Casimir inequalities for a spin-½ Heisenberg strip with four sites, one triangle and one hexagon per cell

Each cell n ∈ ℤ has spins aₙ, bₙ, cₙ and dₙ of length ½ (ħ = 1), and

H = Σₙ [aₙ·bₙ + bₙ·aₙ₊₁ + aₙ·dₙ + cₙ·aₙ₊₁ + bₙ·bₙ₊₁ + dₙ·cₙ₊₁].

Bound the ground-state energy per cell, e, in exact rationals by adding angular momenta.

Bounds and percentage ranges are rounded outwards (lower ends down, upper ends up). The gap and percentages come from the printed bounds.

Averaged over n, let x = ⟨aₙ·bₙ + bₙ·aₙ₊₁⟩/2, y = ⟨aₙ·dₙ + cₙ·aₙ₊₁⟩/2, z = ⟨bₙ·bₙ₊₁⟩ and u = ⟨dₙ·cₙ₊₁⟩, so that e = 2x + 2y + z + u. A block here is two groups of spins, with one coupling inside each and one between them. The pairs in a group of total length A add up to [A(A + 1) − Σs(s + 1)]/2, and groups of lengths A ≥ B have a scalar product in [−B(A + 1), AB]. A block's lowest level, averaged over its images under the lattice's symmetries, is a linear inequality on the means, and a linear program combines these.

Single bonds give x ≥ −3/4, y ≥ −3/4, z ≥ −3/4 and u ≥ −3/4, so e ≥ −3/2 − 3/2 − 3/4 − 3/4 = −9/2 = −4.5.

Blocks of three spins:
- (b₁ + a₂ + b₂)² ≥ 3/4 (spin ½ or more) puts its three pairs' sum at or above (3/4 − 3×3/4)/2, so 2x + z ≥ −3/4 (the last optimum had −9/4).
- a₂·(c₁ + d₂) ≥ −½×(1 + 1), so y ≥ −1/2 (was −3/4).
- c₂·(d₁ + a₃) ≥ −½×(1 + 1), so y + u ≥ −1 (was −3/2).
Then e = (2x + z) + y + (y + u) ≥ −3/4 − 1/2 − 1 = −9/4 = −2.25. An optimal point is x = −1/8, y = −1/2, z = −1/2, u = −1/2. Such blocks of four, five or six gain nothing in x, y, z and u alone.

Bring in the uncoupled p = ⟨bₙ·cₙ + bₙ·dₙ⟩/2, q = ⟨bₙ·dₙ₊₁ + cₙ·bₙ₊₁⟩/2 and r = ⟨cₙ·dₙ₊₁⟩, which must cancel in the end:
- With b₁ + c₁ + b₂ + d₂ of length 0, 1 or 2, 4 a₂·(b₁ + c₁ + b₂ + d₂) + b₁·c₁ + b₁·b₂ + b₁·d₂ + c₁·b₂ + c₁·d₂ + b₂·d₂ is at least 0 − 3/2 = −3/2, −4 − 1/2 = −9/2 or −6 + 3/2 = −9/2, so 8x + 8y + z + 2p + 2q + r ≥ −9/2.
- b₂·(b₁ + b₃) ≥ −½×(1 + 1), so z ≥ −1/2.
- With b₁ + b₂ of length 0 or 1, −2 c₁·(b₁ + b₂) + b₁·b₂ is at least 0 − 3/4 = −3/4 or −1 + 1/4 = −3/4, so z − 2p − 2q ≥ −3/4.
- c₁·d₂ ≤ ½×½, so r ≤ 1/4.
Then e = (1/8)(8x + 8y + z + 2p + 2q + r) + (1/2)(2x + z) + (y + u) + (1/4)z + (1/8)(z − 2p − 2q) − (1/8)r ≥ −9/16 − 3/8 − 1 − 1/8 − 3/32 − 1/32 = −35/16 = −2.1875. An optimal point is x = −1/8, y = −7/16, z = −1/2, u = −9/16, p = 1/8, q = 0, r = 1/4.

All two-group blocks of up to six among nine consecutive spins (ordered a₁, b₁, c₁, d₁, a₂, …), with 21 unknowns, give e ≥ −2.1704 from 15 inequalities, a separate certificate that is not printed. The uncoupled p, q and r were picked with hindsight, by trying subsets of the means in this program's certificate.

From above, take products of blocks in which two groups at full length are coupled to their least total spin. The projection theorem gives the moments, and a bond between blocks has their product. Periods of 1 and 2 cells were searched.
- Single spins, repeated every cell: point a₁, d₁ up and b₁, c₁ down. Then x = −1/4, y = (−1/4 + 1/4)/2 = 0, z = 1/4 and u = −1/4, so e ≤ −1/2 = −0.5.
- Pairs, repeated every cell: couple a₁ with b₁ to a singlet, so that ⟨a₁·b₁⟩ = −3/4; likewise d₁ with c₂. Then x = (−3/4 + 0)/2 = −3/8, y = 0, z = 0 and u = −3/4, so e ≤ −3/2 = −1.5.
- Up to five spins: nothing lower was found.

Numerically, weighted clusters of 13 spins certify e ≥ −2.000 (0.5 s for the best cluster tried), and a matrix-product state of bond dimension 32 certifies e ≤ −1.847 (2 s). The gap between the rational bounds −2.1704 (from all two-group blocks) and −3/2 is 0.670, about 36% of |e| ≈ 1.847. By the numerical bounds, the rational lower bound's own error is 25 to 49% of that gap.

The matrix-product state has x = −0.1283, y = −0.3893, z = −0.3294, u = −0.4825, p = 0.0612, q = 0.0547 and r = 0.1559 (uncertified). Its excess over −35/16, which includes its own error, is the sum of each inequality's slack times its multiplier:

inequality | slack | multiplier | product
8x + 8y + z + 2p + 2q + r ≥ −9/2 | 0.4175 | 1/8 | 0.0522
2x + z ≥ −3/4 | 0.1640 | 1/2 | 0.0820
y + u ≥ −1 | 0.1282 | 1 | 0.1282
z ≥ −1/2 | 0.1706 | 1/4 | 0.0427
z − 2p − 2q ≥ −3/4 | 0.1888 | 1/8 | 0.0236
r ≤ 1/4 | 0.0941 | 1/8 | 0.0118

These products, from the rounded means, add up to 0.3405.

With coupling J on the u bonds, e = 2x + 2y + z + Ju. Leaving out the uncoupled pairs, the inequalities above give:

J | optimal x, y, z, u | e ≥
0 to 2 | −1/8, −1/2, −1/2, −1/2 | −7/4 − (1/2)J
2 to 4 | −1/8, −1/4, −1/2, −3/4 | −5/4 − (3/4)J